A donor in a parabolic well

The confinement has ω_z = 0.1. In effective atomic units and without spin, H = ½p² + 0.005z² − 1/r. Enclose E, the second level with L_z = m = 0 and even parity under z → −z, in the 3D continuum.

Bounds, including intermediate ones, are rounded outwards (lower ones down, upper ones up). Gaps and percentages come from the printed numbers.

Expanded, H = H₀ − 1/r with H₀ = ½p² + 0.005z². Its spectrum in the sector starts at E₀ = 0.5·0.1 = 0.05.

Dropping the harmonic terms leaves the Coulomb level n = 2, so E ≥ −1/8. Giving 0.48p² to the attraction puts its level n = 2 at −0.125/0.96. Then H₀ − 0.48p² starts at 0.05·√0.04 ≥ 0.0100. Together, E ≥ −0.1203.

To prove E ≥ ε, show that H − ε has at most one negative eigenvalue. For a share t of the kinetic energy, write H − ε = [t(p² + λ²)/2 − 1/r] + W. The bracket is diagonal in the Sturmians, which are Coulomb functions with the common exponent λ and ⟨1/r⟩ = 1. Its entries are tλn − 1, with n = radial nodes + ℓ + 1, so only the first few are negative. If W ≥ 0, then W ≥ WP(PWP)⁻¹PW for any projector P (Aronszajn), and with P on a few Sturmians that leaves a finite matrix. For one function φ, with w = ⟨s, Wφ⟩ on each Sturmian s, the determinant changes sign, so that one negative eigenvalue is lifted, if ⟨φ, Wφ⟩ + Σw²/(tλn − 1) < 0. Sturmians left out of a table have w = 0.

Take t = 0.94, λ = 0.5 and ε = −0.106. Then H₀ − 0.47p² starts at 0.05·√0.06 ≥ 0.012247. That is at least ε + tλ²/2 = 0.0115, so W ≥ 0. For the single Sturmian φ with nℓ = 2s,
  Wφ = [0.06/r − 0.019 + 0.005z²]φ.
The table has each operator's element between s and φ at λ = 1. By scaling, w is their sum with the weights −0.019/0.5 = −0.038 and 0.005/0.5³ = 0.04, plus 0.06 for s = φ.
s (nℓ) | overlap | z² | w | tλn − 1 | w²/(tλn − 1)
1s | −√2/2 | −3√2/2 | −0.05798 | −0.53 | −0.006343
2s | 2 | 7 | 0.2640 | −0.06 | −1.162
3s | −√6/2 | −4√6 | −0.3454 | 0.41 | 0.2910
3d | 0 | −5√3 | −0.3464 | 0.41 | 0.2927
4s | 0 | 9√2/2 | 0.2546 | 0.88 | 0.07366
4d | 0 | 6√2 | 0.3394 | 0.88 | 0.1309
5s | 0 | −√10/2 | −0.06325 | 1.35 | 0.002963
5d | 0 | −√7 | −0.1058 | 1.35 | 0.008292
The last column and ⟨φ, Wφ⟩ = 0.2640 add up to −0.10 < 0. That lifts one of the two negative eigenvalues, so E ≥ −0.106.

A mixture φ = Σ c·s does better, at t = 0.66, λ = 0.6 and ε = −0.091. Then H₀ − 0.33p² starts at 0.05·√0.34 ≥ 0.029154. That covers ε + tλ²/2 = 0.0278. With ⟨X⟩ for ⟨s, Xφ⟩ at λ = 0.6,
  w = ⟨s, Wφ⟩ = 0.204·n·c − 0.089⟨1⟩ + 0.005⟨z²⟩.
s (nℓ) | c | ⟨1⟩ | ⟨z²⟩ | w | tλn − 1 | w²/(tλn − 1)
1s | 8 | −10.237 | −119.72 | 1.9445 | −0.604 | −6.2601
2s | 20 | 59.280 | 425.10 | 5.0096 | −0.208 | −120.65
3s | −1 | −42.9381 | −563.368 | 0.39265 | 0.188 | 0.820
3d | 4 | 20.0000 | −312.518 | −0.89459 | 0.188 | 4.2569
4s | −1 | −3.77992 | 218.223 | 0.61153 | 0.584 | 0.640
4d | 0 | −8.1650 | 184.76 | 1.6505 | 0.584 | 4.6646
5s | 0 | 3.7268 | 147.29 | 0.40476 | 0.98 | 0.167
5d | 0 | 0 | 191.56 | 0.95780 | 0.98 | 0.936
5g | 0 | 0 | 325.30 | 1.6265 | 0.98 | 2.6995
6s | 0 | 0 | −143.903 | −0.71952 | 1.376 | 0.376
6d | 0 | 0 | −199.67 | −0.99835 | 1.376 | 0.724
6g | 0 | 0 | −102.87 | −0.51435 | 1.376 | 0.192
7s | 0 | 0 | 30.622 | 0.15311 | 1.772 | 0.0132
7d | 0 | 0 | 42.431 | 0.21216 | 1.772 | 0.0254
Here Σ cw = 111.2 and the last column sums to −111.4. Their total is negative, so E ≥ −0.091.

Now P takes all Sturmians with n ≤ N. The upper bound is Rayleigh–Ritz's in the same shells, with its own λ, and both are checked in interval arithmetic.
N | functions | λ | t | lower | upper | gap/binding | seconds, given λ
2 | 2 | 0.65 | 0.604 | −0.0962 | −0.067 | 0.21 | 0.02
3 | 4 | 0.55 | 0.76 | −0.0906 | −0.0854 | 0.037 | 0.02
5 | 9 | 0.55 | 0.75 | −0.08928 | −0.08833 | 0.0068 | 0.02
7 | 16 | 0.8 | 0.398 | −0.088812 | −0.088679 | 9.6e-4 | 0.02
10 | 30 | 0.8 | 0.398 | −0.0887424 | −0.0887344 | 5.8e-5 | 0.02
14 | 56 | 0.8 | 0.398 | −0.08873756 | −0.08873743 | 9.4e-7 | 0.03
The binding energy obeys 0.13873743 ≤ E₀ − E ≤ 0.13873756, and relative gaps use its lower end. The earlier lower bounds fall short of the best upper one by 26% (free atom), 23% (shared kinetic energy), 12% (one-function projection) and 1.6% (mixture).

Perturbation theory from −1/8 adds 0.07 at first order, and −77/1875 (ℓ = 0) and −34/375 (ℓ = 2) at second order. Its total, −0.1867, is below the best lower bound by 71% of the binding energy.

Keeping only the lowest angular momenta, at N = 10 and the same λ, with t searched afresh:
max ℓ | its weight in ψ at N = 14 (uncertified) | lower | upper
0 | 0.8841 | −0.100 | −0.071
2 | 0.1089 | −0.0900 | −0.0869
4 | 0.0065 | −0.08888 | −0.08854
6 | 4.7e-4 | −0.088757 | −0.088716

The best Ritz function's moments (uncertified) are ⟨1/r⟩ ≈ 0.273, ⟨x² + y²⟩ ≈ 30.9 and ⟨z²⟩ ≈ 4.80.

Other levels, bounded the same way:
sector | level | lower | upper | level − E ≥ | ≤
m = 0, odd in z | 1 | −0.06735 | −0.06734 | 0.02138 | 0.02140
m = 1, even in z | 1 | −0.10429 | −0.10428 | −0.01556 | −0.01554
m = 1, odd in z | 1 | 0.04057 | 0.04058 | 0.12930 | 0.12932
m = 0, even in z | 1 | −0.49516 | −0.49515 | −0.40643 | −0.40641

Varying a factor on the confining frequencies:
factor | E₀ | binding at least | at most
0.3 | 0.015 | 0.13447 | 0.13449
0.7 | 0.035 | 0.13793 | 0.13795
1 | 0.05 | 0.13873 | 0.13874
1.4 | 0.07 | 0.13948 | 0.13949